Resonant atoms and molecules on the ABB chain at filling 2

Each site of the infinite ABB chain (the pattern A, B, B repeats) holds any number of atoms a and molecules b, with n = n_a + 2n_b. An A site (1/3 of all) has 2 AB bonds, and a B site has 1 AB bond and 1 BB bond.
H = −Σ_AB K_ij − Σ_BB K_ij + Σ u_i, with K_ij = a_i†a_j + ½b_i†b_j + h.c. and u = 3n(n − 1) − ¾(b†a² + h.c.), to which B sites add n.
Bound e, the lowest energy per site at mean density ⟨n⟩ = 2.

Bounds and percentage ranges are rounded outwards (lower ends down, upper ends up). Gaps and other percentages come from the printed numbers.

Anderson's bound writes H as a sum of overlapping cluster Hamiltonians h, each at least its lowest level. A chemical potential handles the density: replacing u by v = u − 7n shifts e by −14. Each h conserves N = Σ n, so small N can be diagonalized (levels at or near the minimum are rounded down, to certified floors). For the tail of large N, h is bounded by a sum of one-site floors, since ±K_ij ≤ n_i + n_j, and b†a² + h.c. ≤ 4n_b + ¼n_a(n_a − 1) gives u ≥ −(69/16)n + (45/16)n² before the shift on B.
An AB bond, from A to B, has h = −K₁₂ + ½v₁ + ½v₂. For N = 0…7 the lowest levels are 0, −4.281, −7.53, −9.274, −9.7251, −8.69, −6.259, −2.362. For whole n the floor is 1.40625n² − 6.65625n ≥ 5n − 24.125 on A and 1.40625n² − 6.15625n ≥ 5n − 22.125 on B, so h ≥ 5N − 46.25, which is at least −6.25 from N = 8 on.
A BB bond has h = −K₁₂ + ½(v₁ + v₂). For N = 0…6 the lowest levels are 0, −4, −7.016, −8.5, −8.7074, −7.418, −4.74. For whole n the floor is 1.40625n² − 6.15625n ≥ 3n − 14.8125 on each end, so h ≥ 3N − 29.625, which is at least −8.625 from N = 7 on.
So e ≥ 14 + 2/3 × (−9.7251) + 1/3 × (−8.7074) ≥ 4.614.

For the star of bonds around an A site, let h be 0.6u − 4.8n at the centre, plus the mean of 0.4u − 3.08n − K over its 2 AB neighbours. For N = 0…11 the lowest levels are 0, −4.939, −7.323, −9.05, −10.368, −11.1, −11.3894, −11.147, −10.424, −9.206, −7.486, −5.277. For whole n the floor is 1.6875n² − 8.3875n ≥ 2.37n − 17.085 on the centre and 0.5625n² − 2.7025n ≥ 2.37n − 11.3 on each of 2 tips, so h ≥ 2.37N − 39.685, which is at least −11.245 from N = 12 on.
For the star of bonds around a B site, let h be 0.6u − 4.83n at the centre, plus 0.2u − 1.525n − 0.5K for its AB neighbour, plus 0.2u − 1.48n − 0.5K for its BB neighbour. For N = 0…11 the lowest levels are 0, −4.397, −6.568, −8.266, −9.52, −10.232, −10.4919, −10.217, −9.465, −8.208, −6.456, −4.212. For whole n the floor is 1.6875n² − 7.8175n ≥ 2.25n − 15.015 on the centre, 0.5625n² − 2.8875n ≥ 2.25n − 11.625 on one tip and 0.5625n² − 2.6425n ≥ 2.25n − 10.57 on one tip, so h ≥ 2.25N − 37.21, which is at least −10.21 from N = 12 on.
The stars add up to H with u replaced by u − 7.85n, so e ≥ 15.7 + 1/3 × (−11.3894) + 2/3 × (−10.4919) ≥ 4.908.

Trial states bound e from above. The best Gutzwiller product of one-site states that was found has probabilities P(0), P(1), … ≈ 0.004, 0.149, 0.601, 0.229, 0.017, <0.001, … with |⟨a⟩| = 1.15 and |⟨b⟩| = 0.14 on A, and 0.008, 0.223, 0.596, 0.163, 0.010, <0.001, … with |⟨a⟩| = 1.12 and |⟨b⟩| = 0.13 on B. From its unrounded amplitudes, on-site energy 8.0113 and hopping −2.5676 give e ≤ 5.444. Products of clusters of 2 sites, holding 1/2 of the AB bonds and 1/2 of the BB bonds, give 5.343. Matrix-product states of bond dimension 2, 4, 8 and 12 give 5.229, 5.169, 5.161 and 5.160.

In the table, a cluster's bonds first have equal weights within a class, each with its share of its ends. Then each u, n and bond gets its own weight. The chemical potential is optimized for every entry. Sectors up to the listed N (lower for a row's smaller clusters) are certified one by one, on symmetric states, which hold the lowest level by Perron–Frobenius. Gaps from the reweighted bounds to 5.160 are relative to T = 2.67, the size of the hopping energy in the matrix-product state.
clusters | sites | N ≤ | states in the largest sector | e ≥ (equal) | e ≥ (reweighted) | gap | seconds
bonds | 2, 2 | 18 | 385 | 4.614 | 4.626 | 20% | 0.7
stars | 3, 3 | 13 | 1638 | 4.893 | 4.909 | 9.4% | 0.9
pairs of adjacent bonds of one class + BB bonds | 3, 2 | 13 | 844 | 4.814 | 4.815 | 13% | 0.4
4 consecutive sites | 4, 4 | 20 | 94523 | 4.987 | 5.024 | 5.1% | 71

Once averaged over the lattice's symmetries, a state has the same ⟨n⟩, ⟨u⟩ and ⟨K⟩ throughout each class, and reweighting exploits that. The optimum of the equally weighted 4 consecutive sites has these uncertified averages:
part | averages | its best share of the class's u or K
α: 2 A sites of degree 1 | ⟨n⟩ = 2.05, ⟨u⟩ = 6.69 | 0.22
β: 2 B sites of degree 2 | ⟨n⟩ = 1.95, ⟨u⟩ = 8.07 | 0.46
2 AB bonds α–β | ⟨K⟩ = 2.83 | 0.29
1 BB bond β–β | ⟨K⟩ = 2.60 | 0.56
γ: 1 B site of degree 1 | ⟨n⟩ = 1.95, ⟨u⟩ = 7.85 | 0.09
δ: 1 A site of degree 2 | ⟨n⟩ = 2.12, ⟨u⟩ = 7.57 | 0.78
ε: 1 B site of degree 2 | ⟨n⟩ = 1.98, ⟨u⟩ = 8.31 | 0.37
ζ: 1 B site of degree 1 | ⟨n⟩ = 1.96, ⟨u⟩ = 7.91 | 0.08
1 AB bond γ–δ | ⟨K⟩ = 2.89 | 0.24
1 AB bond δ–ε | ⟨K⟩ = 2.73 | 0.47
1 BB bond ε–ζ | ⟨K⟩ = 2.80 | 0.44
After reweighting, ⟨u⟩ = 7.13 on A sites, ⟨u⟩ = 8.14 on B sites, ⟨K⟩ = 2.80 on AB bonds and ⟨K⟩ = 2.73 on BB bonds. Leaving the weights of n, of u or of the bonds unoptimized gives 4.999, 4.999 or 5.001. With all weights free, also making equivalent sites agree on every P(n) up to n = 5 gives 5.031. Thus 5.031 ≤ e ≤ 5.160, and the Gutzwiller bound is too high by 10% to 16% of T.

With the hopping scaled by s, using reweighted stars:
s | e ≥ | Gutzwiller e ≤
1/4 | 6.222 | 6.273
1/2 | 6.013 | 6.273
3/4 | 5.559 | 6.014
5/4 | 4.153 | 4.757
3/2 | 3.339 | 4.004
2 | 1.615 | 2.382
As e is concave in s, the true hopping energy at s = 1 is at least (1.615 − 5.16)/1 = −3.545 and at most (5.16 − 6.013)/0.5 = −1.706.